Ground-space overlaps and the gap of a qutrit chain with a matrix-product ground state

On an infinite chain with the states |0⟩, |1⟩, |2⟩, Ω has amplitudes ⋯A(s₁)A(s₂)⋯, where
A(0) = [[2,1], [1,−2]]
A(1) = [[1,1], [−3,−2]]
A(2) = [[3,−2], [1,−1]]
In H = Σhᵢ, each h projects 2 adjacent sites on the kernel of their density matrix in Ω. Bound the bulk gap Δ.

All bounds are rounded outwards (lower ones down, upper ones up). Percentages come from the printed bounds.

The entries of A(s₁)A(s₂) give the 2-site states that occur in Ω:
(1,1): 5|00⟩ − |01⟩ + 7|02⟩ + 3|10⟩ − 2|11⟩ + 4|12⟩ + 4|20⟩ + 9|21⟩ + 7|22⟩
(1,2): −5|02⟩ − |10⟩ − |11⟩ − 3|12⟩ + 7|20⟩ + 7|21⟩ − 4|22⟩
(2,1): 7|01⟩ + |02⟩ − 8|10⟩ + 3|11⟩ − 11|12⟩ + |20⟩ + 4|21⟩ + 2|22⟩
(2,2): 5|00⟩ + 5|01⟩ + |10⟩ + |11⟩ + 8|12⟩ + 3|20⟩ + 3|21⟩ − |22⟩
They span 4 of 9 dimensions. Products of length 2 span all 2×2 matrices and 3 sites have exactly 4 zero-energy states. So on any longer stretch those differ only by their end indices, and Ω is the infinite chain's only one.

Lower bounds. Let εₘ be the least nonzero level of m consecutive terms with open ends. Terms more than 1 apart commute, so their products are ≥ 0, and ‖h‖ ≤ 1. Squaring the block and adding its translates, as Knabe did, then gives Δ ≥ (mεₘ − 1)/(m − 1), which no length below makes positive. A semidefinite program also finds a γ for which H² − γH splits into positive m-term pieces and positive distant products, so Δ ≥ γ.
m | largest matrix | εₘ ≥ | unknowns in the program | γ | seconds
2 | 27 | 0.1794 | 15 | fails (≈ −0.074) | 0.01
3 | 81 | 0.1582 | 276 | 0.0511 | 0.1
4 | 243 | 0.1259 | 3003 | 0.0603 | 10
5 | 729 | 0.1085 | – | not run | 0.5

The transfer map E(X) = ΣA(s)XA(s)ᵀ is [[14,−3,−3,6], [2,−9,−4,−2], [2,−4,−9,−2], [11,3,3,9]] on X₁₁,X₁₂,X₂₁,X₂₂. From (x + 5)(x − 20)(x² + 10x − 15) = 0 its top eigenvalue is λ = 20, with left eigenvector L = [[25,−1], [−1,14]] and right R = diag(1, 1). The next in modulus is −11.32, so the correlation length is 1.76.

Inner products of n-site ground states are entries of Eⁿ:
E²: [[250,15,15,150], [−20,85,60,20], [−20,60,85,20], [265,−45,−45,135]]
E³: [[5210,−495,−495,2790], [230,−885,−760,−230], [230,−760,−885,−230], [5015,195,195,2985]]
They fix δ = ‖G_XY G_YZ − G_XYZ‖, where G projects on the zero-energy states of adjacent stretches X, Y, Z. Following Fannes, Nachtergaele and Werner, cover the chain by blocks XY of m terms, s = |X| = |Z| sites apart. Each is at least εₘ(1 − G), and those projectors add up to an operator with gap at least 1 − 2δ. Averaging over the s placements gives Δ ≥ (s/m)εₘ(1 − 2δ):
2+1+2 sites: δ ≤ 0.794, no bound
2+2+2 sites: δ ≤ 0.403, Δ ≥ (2/3)·0.1582·0.194 ≥ 0.0204
3+2+3 sites: δ ≤ 0.424, Δ ≥ (3/4)·0.1259·0.152 ≥ 0.0143
3+3+3 sites: δ ≤ 0.239, Δ ≥ (3/5)·0.1085·0.522 ≥ 0.0339
Nachtergaele's martingale method instead sorts an excitation by the leftmost site Z at which it leaves the ground space. If YZ has n sites and m terms, X is infinite and δ√n < 1, then Δ ≥ εₘ(1 − δ√n)²/m:
∞+2+1 sites: δ ≤ 0.402, δ√3 ≤ 0.697, Δ ≥ 0.1794·0.303²/2 ≥ 0.00823
∞+3+1 sites: δ ≤ 0.224, δ√4 ≤ 0.448, Δ ≥ 0.1582·0.552²/3 ≥ 0.0160
∞+4+1 sites: δ ≤ 0.129, δ√5 ≤ 0.289, Δ ≥ 0.1259·0.711²/4 ≥ 0.0159
∞+5+1 sites: δ ≤ 0.0724, δ√6 ≤ 0.178, Δ ≥ 0.1085·0.822²/5 ≥ 0.0146

One site has density matrix [[195,98,134], [98,242,16], [134,16,343]]/780. A single mode Σₓe^(ikx)(Oₓ − ⟨O⟩)Ω is orthogonal to Ω, so Δ is at most its energy f/S, where f and S are the Fourier sums over all x of ⟨O₀†HOₓ⟩ and of the connected Cₓ = ⟨O₀†Oₓ⟩. Cₓ and S come from unrounded values:
O | ⟨O⟩ | C₀, C₁, C₂ | f | k | S | Δ ≤
|0⟩⟨0| | 1/4 | 3/16, 0, 0 | 0.280 + 0.0327 cos k | π | 3/16 | 1.32
|0⟩⟨1| | 49/390 | 0.294, −0.0679, 0.0243 | 0.370 − 0.0705 cos k | π | 0.535 | 0.824
|0⟩⟨2| | 67/390 | 0.410, −0.0396, 0.00544 | 0.441 − 0.0246 cos k | π | 0.501 | 0.930
|1⟩⟨0| | 49/390 | 0.234, −0.0679, 0.0243 | 0.21579 − 0.057478 cos k | π | 0.47443 | 0.576
|1⟩⟨1| | 121/390 | 0.214, −0.0784, 0.0333 | 0.145 − 0.0225 cos k | π | 0.527 | 0.318
|1⟩⟨2| | 4/195 | 0.439, 0.00798, 0.00560 | 0.583 + 0.000769 cos k | 0 | 0.462 | 1.27
|2⟩⟨0| | 67/390 | 0.220, −0.0396, 0.00544 | 0.2061 − 0.03883 cos k | π | 0.3116 | 0.787
|2⟩⟨1| | 4/195 | 0.310, 0.00798, 0.00560 | 0.375 + 0.0336 cos k | π | 0.323 | 1.06
|2⟩⟨2| | 343/780 | 0.246, −0.0870, 0.0403 | 0.148 + 0.00360 cos k | π | 0.609 | 0.238
Optimizing a plane wave of one tensor that replaces the A's on 1, 2, 3, 4, 5 sites (8, 24, 72, 216, 648 parameters, 2 s) gives Δ ≤ 0.0643, 0.0620, 0.0618, 0.0618, 0.0618 at k = π.

So 0.0603 ≤ Δ ≤ 0.0618, a width of 2.4% of the upper bound. Overlapping blocks reach 55% of the upper bound, and the martingale method 26%.